An electron in a disc with a magnetic field and a Robin wall: Temple and Lehmann bounds

In effective atomic units, H = ½(−i∇ + A)² acts in the 2D continuum region r < 1.5, with ∂ψ/∂r = −0.25ψ at r = 1.5. The vector potential A_φ = 2r describes a uniform field B = 4. States go as e^(imφ). Enclose E, the lowest level with m = 0. Levels are counted within that sector.

Bounds, including intermediate ones, are rounded outwards (lower ones down, upper ones up). Gaps and percentages come from the printed numbers.

If E < ρ ≤ E₂, the second level, then (H − E)(H − ρ) ≥ 0. That gives Temple's E ≥ ⟨H⟩ − variance/(ρ − ⟨H⟩) whenever ⟨H⟩ < ρ. Here ½(m/r + A_φ)² = 2r². Since 2r² ≥ 0, and the second level without it is at least 3.428, E₂ ≥ 3.428. Rounding down, take ρ = 3.4.

Put r = 1.5x and write the radial function as f(x). On 0 < x < 1,
  Hf = [−4x f″ − 4f′ + 81x³ f]/(18x).
The measure is x dx, and f needs f′(1) = −(3/8)f(1). The first three basis functions are
  f₁ = 19 − 3x²,  Hf₁ = 8/3 + (171/2)x² − (27/2)x⁴
  f₂ = 35x² − 19x⁴,  Hf₂ = −280/9 + (608/9)x² + (315/2)x⁴ − (171/2)x⁶
  f₃ = 51x⁴ − 35x⁶,  Hf₃ = −(544/3)x² + 280x⁴ + (459/2)x⁶ − (315/2)x⁸
i, j | ⟨fᵢ, fⱼ⟩ | ⟨fᵢ, Hfⱼ⟩ | ⟨Hfᵢ, Hfⱼ⟩
1, 1 | 307/2 | 16753/48 | 758587/720
1, 2 | 2297/24 | 99779/360 | 1633739/1440
2, 2 | 4441/60 | 123493/432 | 101283617/68040
1, 3 | 279/4 | 18187/80 | 398981/360
2, 3 | 7097/120 | 9365/36 | 293620927/181440
3, 3 | 501/10 | 8397/32 | 63376007/30240

Alone, f₁ has ⟨H⟩ = 16753/7368 ≈ 2.2738 and variance 1.69385. Subtracting 1.69385/1.1262 ≈ 1.504 gives E ≥ 0.76.
The 2×2 secular equation ε² − 7.56748ε + 10.4260 ≈ 0 has roots 1.8113 and 5.7563 (rounded up), so E ≤ 1.8113. Lehmann's vector, which maximizes the Temple bound, is near
  f = 5f₁ − 3f₂ = 95 − 120x² + 57x⁴,
  Hf = 320/3 + (1349/6)x² − 540x⁴ + (513/2)x⁶,
with ⟨H⟩ = 119335/65296 ≈ 1.82760 and variance 0.15222. Subtracting 0.15222/1.5724 ≈ 0.09681 gives E ≥ 1.7307.
The 3×3 secular equation ε³ − 21.8733ε² + 114.831ε − 141.481 ≈ 0 has roots 1.7962, 5.3479 and 14.730 (rounded up), so E ≤ 1.7962. Lehmann's vector is near
  f = 6f₁ − 5f₂ + f₃ = 114 − 193x² + 146x⁴ − 35x⁶,
  Hf = 1544/9 − (55/9)x² − (1177/2)x⁴ + 657x⁶ − (315/2)x⁸,
with ⟨H⟩ ≈ 1.79860 and variance 0.02166. Subtracting 0.02166/1.601 ≈ 0.01353 gives E ≥ 1.7850.

More polynomials close the gap, which is given relative to Δ = E₂ − E ≈ 3.53:
functions | Ritz upper | Temple with Ritz's vector | Lehmann lower | gap/Δ | seconds
1 | 2.3 | 0.7 | 0.7 | 0.45 | 0.002
2 | 1.812 | 1.697 | 1.730 | 0.023 | 0.002
3 | 1.797 | 1.781 | 1.785 | 0.0034 | 0.004
4 | 1.79539 | 1.79500 | 1.79511 | 7.9e-5 | 0.004
6 | 1.795376951 | 1.795376833 | 1.795376881 | 2.0e-8 | 0.008

The lower bound that each floor gives, with three functions (the last is min Hψ/ψ for a polynomial with one node):
floor | ρ | Lehmann
potential's minimum | 3.428 | 1.7859
local energy | 5.32 | 1.7953
At ρ = 3.4, raising the lower bound from 1.785 to 1.795376881 closes 86% of the 3-function gap.

Local-energy bounds on the lowest level at five values of m:
m | lower | upper
1 | 5.4076 | 5.4077
0 | 1.7953 | 1.7954
−1 | 1.4076 | 1.4077
−2 | 1.1868 | 1.1869
−3 | 1.3272 | 1.3273
So E lies above the lowest levels of m = −1, −2 and −3, and below every level of m = 1.